Effective mass along ∇x from the ground state's density, in an orthorhombic lattice with space group Pban

In the infinite continuum, H = −∇² + (∇²√ρ)/√ρ has ground state √ρ, where

ρ = 1 − 0.4 C₁ + 0.2 C₂ + 0.25 C₃
C₁ = cos z
C₂ = sin x sin y
C₃ = cos x sin 2y sin z

The coordinates are the phases of the reciprocal basis vectors, in which ∇² = ∂x² + 1.5∂y² + 2∂z². For small k along ∇x the lowest band is φ|k|². Bound φ = m/m*, which is also a mean-field condensate's superfluid fraction at this density.

Bounds are rounded outwards (lower ones down, upper ones up). Percentages come from the printed numbers.

For periodic u, the state √ρ exp(iκ(x + u)) has energy κ²J, where J = ⟨ρ|∇(x + u)|²⟩ is a mean over the cell. The best u is exact to order κ², so φ = min J. Subdividing the cell proves 0.39 ≤ ρ ≤ 1.61, so φ ≥ 0.39. By Cauchy–Schwarz, any conserved current also gives a lower bound. A uniform one gives φ ≥ 1/⟨1/ρ⟩ ≥ 0.89, and straight streamlines (Leggett) the mean of each line's harmonic mean, φ ≥ 0.98. At fixed x, ρ averages to 1, so no u(x) improves on φ ≤ 1.

Any u has a residual r = ∇·ρ∇(x + u), and correcting it would lower J by exactly ⟨r (−∇·ρ∇)⁻¹ r⟩. Replacing ρ there by its extremes puts the minimum between J − R/0.39 and J − R/1.61, where R = ⟨r (−∇²)⁻¹ r⟩. These 13 waves are needed, with −∇²f = tf:

wave | t | mean square
f₁ = cos x sin y | 2.5 | 1/4
f₂ = sin x sin 2y sin z | 9 | 1/8
f₃ = cos y sin z | 3.5 | 1/4
f₄ = sin 2x | 4 | 1/2
f₅ = cos x sin y cos z | 4.5 | 1/8
f₆ = cos 2x cos y sin z | 7.5 | 1/8
f₇ = sin 2x cos 2y | 10 | 1/4
f₈ = sin 2x cos 2z | 12 | 1/4
f₉ = sin x sin 2y sin 2z | 15 | 1/8
f₁₀ = cos 3y sin z | 15.5 | 1/4
f₁₁ = cos 2x cos 3y sin z | 19.5 | 1/8
f₁₂ = sin 2x cos 4y | 28 | 1/4
f₁₃ = sin 2x cos 4y cos 2z | 36 | 1/8

∇x·∇C₁ = 0, ∇x·∇C₂ = f₁ and ∇x·∇C₃ = −f₂. So u = 0 has r = 0.2 f₁ − 0.25 f₂ and R = 0.2²×(1/4)/2.5 + 0.25²×(1/8)/9 ≈ 0.004868, giving 0.9875 ≤ φ ≤ 0.9970. Next vary u in f₁ and f₂.

−∇·(C₁∇f₁) = (5/2) f₅
−∇·(C₂∇f₁) = (1/2) f₄ − (5/4) f₇
−∇·(C₃∇f₁) = −(3/8) f₃ + (1/8) f₆ − (9/8) f₁₀ − (13/8) f₁₁
−∇·(C₁∇f₂) = (11/2) f₉
−∇·(C₂∇f₂) = (5/4) f₃ − (7/4) f₆ − (11/4) f₁₀ + (13/4) f₁₁
−∇·(C₃∇f₂) = (1/4) f₄ − (3/4) f₈ − (7/4) f₁₂ + (9/4) f₁₃

With coefficients c₁ and c₂, J = 1 − 0.1 c₁ + 0.0625 c₂ + 0.625 c₁² + 1.125 c₂². Near its minimum, u = 0.08 f₁ − 0.028 f₂ has J ≈ 0.995132 and
r = 0.002 f₂ + 0.0145 f₃ − 0.00625 f₄ + 0.08 f₅ − 0.0123 f₆ + 0.02 f₇ − 0.00525 f₈ − 0.0616 f₉ + 0.0071 f₁₀ + 0.0507 f₁₁ − 0.01225 f₁₂ + 0.01575 f₁₃.
Then R ≈ 0.000262 (its largest parts being 68% from f₅, 12% from f₉ and 6.3% from f₁₁), so 0.99446 ≤ φ ≤ 0.99497. The best u has the symmetry of ∇x·∇ρ, and all such waves up to a cutoff give:

symmetrized waves in u | J ≤ | φ ≥ | φ ≤ | width/(1 − φ) | time
7 with t ≤ 9 | 0.99493 | 0.99473 | 0.99488 | 2.9% | 6 ms
16 with t ≤ 14.5 | 0.99490 | 0.99475 | 0.99487 | 2.3% | 0.8 ms
37 with t ≤ 24 | 0.994844 | 0.994826 | 0.994840 | 0.27% | 20 ms
84 with t ≤ 42 | 0.99483624 | 0.99483545 | 0.99483605 | 0.012% | 2 ms
186 with t ≤ 72 | 0.99483589 | 0.99483586 | 0.99483588 | 0.00039% | 20 ms

So 1.00519092 ≤ m*/m ≤ 1.00519095. Second order in ρ − 1 gives 1 − 0.004868, which is provably too high, by about 5.7% of 1 − φ. Along ∇y, φ lies in [0.98814, 0.98815], so that direction is heavier. Along ∇z, φ lies in [0.91377, 0.91378], so that direction is heavier.

Changing the modulation gives:

ρ | second order | certified φ
1 − 0.2 C₁ + 0.1 C₂ + 0.125 C₃ | 0.99878 | [0.99876, 0.99877]
1 + 0.2 C₂ + 0.25 C₃ | 0.99513 | [0.99507, 0.99508]
1 − 0.4 C₁ + 0.25 C₃ | 0.99913 | [0.99909, 0.99910]
1 − 0.4 C₁ + 0.2 C₂ | 0.99600 | [0.99578, 0.99579]